When does the well (1 + 2r)e^(−r) first bind in the s wave? Pointwise and averaged bounds

Take H = −∇² − g v(r) (ħ = 1, mass ½) in the continuum in three dimensions, with v(r) = (1 + 2r)e^(−r). Bound states with ℓ = 0 appear at g = g₁, g₂, …. Write the radial function at zero energy as f/r, and bound g₁ by iterating from f₀ = 1. Compare the start 1 − e^(−r), and the case of v multiplied by e^(−r).

Bounds are rounded outwards (lower ones down, upper ones up), and Temple's parameter ρ is rounded down. Errors and gaps come from the printed numbers.

Let h = Gf be the bounded solution of −h″ = v f with h(0) = 0. G has a positive kernel and eigenvalues 1/gⱼ, so g₁ lies between the extremes of f/Gf for any positive f (Collatz–Wielandt). Put fₙ₊₁ = Gfₙ.

v f₀ = (1 + 2r)e^(−r)
f₁ = 5 − (5 + 2r)e^(−r)
f₀/f₁ has its minimum 1/5 = 1/5 = 0.2 at r = ∞, and diverges at r = 0.
v f₁ = (5 + 10r)e^(−r) − (5 + 12r + 4r²)e^(−2r)
f₂ = 77/4 − (25 + 10r)e^(−r) + (23/4 + 5r + r²)e^(−2r)
f₁/f₂ has its minimum 5/(77/4) = 20/77 ≈ 0.25974 at r = ∞, and has its maximum, from the slopes, 3/(17/2) = 6/17 ≈ 0.35294 at r = 0.
v f₂ = (77/4 + 77r/2)e^(−r) − (25 + 60r + 20r²)e^(−2r) + (23/4 + 33r/2 + 11r² + 2r³)e^(−3r)
f₃ = 22801/324 − (385/4 + 77r/2)e^(−r) + (115/4 + 25r + 5r²)e^(−2r) − (931/324 + 211r/54 + 5r²/3 + 2r³/9)e^(−3r)
f₂/f₃ has its minimum (77/4)/(22801/324) = 6237/22801 ≈ 0.27354 at r = ∞, and has its maximum, from the slopes, (17/2)/(809/27) = 459/1618 ≈ 0.28368 at r = 0. Then f₄ is found in the same way, but not written out.

G is symmetric, so aᵢ₊ⱼ = ∫₀^∞ v fᵢ fⱼ dr depends only on i + j, and each aₖ/aₖ₊₁ is a Rayleigh quotient above g₁.
a₀ = 1 + 2 = 3
a₁ = 5 + 10 − 5/2 − 3 − 1 = 17/2 = 8.5, a₀/a₁ = 6/17 ≈ 0.3529412
a₂ = 77/4 + 77/2 − 25/2 − 15 − 5 + 23/12 + 11/6 + 22/27 + 4/27 = 809/27 ≈ 29.96296, a₁/a₂ = 459/1618 ≈ 0.2836836
a₃ = 93181/864 ≈ 107.8484, a₂/a₃ = 25888/93181 ≈ 0.2778249
a₄ = 525626669/1350000 ≈ 389.3531, a₃/a₄ ≈ 0.2769938

Temple's inequality needs a number ρ ≤ g₂. Here Tr G = ∫ r v dr = 5, so g₁ ≤ a₁/a₂ ≤ 0.2837 gives g₂ ≥ 1/(5 − 1/0.2837) ≥ 0.677. With ρ = 0.677, g₁ ≥ (ρaₖ₊₁ − aₖ)/(ρaₖ₊₂ − aₖ₊₁) if the numerator is positive, and k = 0 gives about 2.75450/11.7849. The row for fₙ gives the extremes of fₙ₋₁/fₙ, and then Temple's lower and Rayleigh's upper bound from the unrounded moments up to a₂ₙ, each pair with its relative gap.

iterate | least ratio | greatest | gap/g₁ | Temple | Rayleigh | gap/g₁
f₁ | 0.200 | none | open | 0.233 | 0.2837 | 18%
f₂ | 0.259 | 0.353 | 34% | 0.27641 | 0.27700 | 0.21%
f₃ | 0.2735 | 0.2837 | 3.7% | 0.276825 | 0.2768406 | 0.0056%
f₄ | 0.27624 | 0.27783 | 0.57% | 0.27683600 | 0.27683642 | 0.00015%

A validated node count gives 0.276836298 < g₁ < 0.276836299, and g₂ ≈ 1.656. Measured from the middle of that interval, the last step divided the least ratio's error by 5.6 and Rayleigh's by 35. Knowing g₂ ≥ 1.65 would raise Temple's bound at f₂ to 0.276826, and cut its error from 0.15% to 0.0037%.

Starting instead from f₀ = 1 − e^(−r):
v f₀ = (1 + 2r)e^(−r) − (1 + 2r)e^(−2r)
f₁ = 17/4 − (5 + 2r)e^(−r) + (3/4 + r/2)e^(−2r)
f₀/f₁ has its minimum 1/(17/4) = 4/17 ≈ 0.23529 at r = ∞, and has its maximum, from the slopes, 1/2 = 1/2 = 0.5 at r = 0.
v f₁ = (17/4 + 17r/2)e^(−r) − (5 + 12r + 4r²)e^(−2r) + (3/4 + 2r + r²)e^(−3r)
f₂ = 569/36 − (85/4 + 17r/2)e^(−r) + (23/4 + 5r + r²)e^(−2r) − (11/36 + 10r/27 + r²/9)e^(−3r)
f₁/f₂ has its minimum (17/4)/(569/36) = 153/569 ≈ 0.26889 at r = ∞, and has its maximum, from the slopes, 2/(367/54) = 108/367 ≈ 0.29428 at r = 0.
a₀ = 1 + 2 − 1 − 1 + 1/3 + 2/9 = 14/9 ≈ 1.555556
a₁ = 17/4 + 17/2 − 37/8 − 41/8 − 1 + 23/12 + 14/9 + 10/27 − 3/16 − 1/8 − 1/32 = 4751/864 ≈ 5.498843, a₀/a₁ = 1344/4751 ≈ 0.2828878
a₂ = 10689587/540000 ≈ 19.79553, a₁/a₂ = 2969375/10689587 ≈ 0.2777820
So a₁/a₂ gives g₁ ≤ 0.27779, an error of 0.34% instead of 2.5%, and f₁/f₂ lies between 0.2688 and 0.295, a gap of 9.5% instead of 34%.

For v multiplied by e^(−r), from f₀ = 1:
v f₀ = (1 + 2r)e^(−2r)
f₁ = 3/4 − (3/4 + r/2)e^(−2r)
f₀/f₁ has its minimum 1/(3/4) = 4/3 ≈ 1.3333 at r = ∞, and diverges at r = 0.
v f₁ = (3/4 + 3r/2)e^(−2r) − (3/4 + 2r + r²)e^(−4r)
f₂ = 55/128 − (9/16 + 3r/8)e^(−2r) + (17/128 + 3r/16 + r²/16)e^(−4r)
f₁/f₂ has its minimum (3/4)/(55/128) = 96/55 ≈ 1.7455 at r = ∞, and has its maximum, from the slopes, 1/(13/32) = 32/13 ≈ 2.4615 at r = 0.
a₀ = 1/2 + 1/2 = 1
a₁ = 3/8 + 3/8 − 3/16 − 1/8 − 1/32 = 13/32 = 0.40625, a₀/a₁ = 32/13 ≈ 2.461538
a₂ = 55/256 + 55/256 − 9/64 − 3/32 − 3/128 + 17/768 + 29/2304 + 7/1728 + 1/1728 = 365/1728 ≈ 0.2112269, a₁/a₂ = 702/365 ≈ 1.923288
a₃ = 66361/589824 ≈ 0.1125098, a₂/a₃ = 373760/199083 ≈ 1.877408
a₄ ≈ 0.06014275, a₃/a₄ ≈ 1.870713
Tr G = 3/4 = 0.75 and g₁ ≤ a₁/a₂ ≤ 1.924 allow ρ = 4.34. Temple's quotient at f₂ is about 0.277066/0.148510, so the moments give 1.8656 ≤ g₁ ≤ 1.8708, while f₁/f₂ lies between 1.74 and 2.47. These gaps are 0.28% and 39% of the node count's g₁ ≈ 1.869.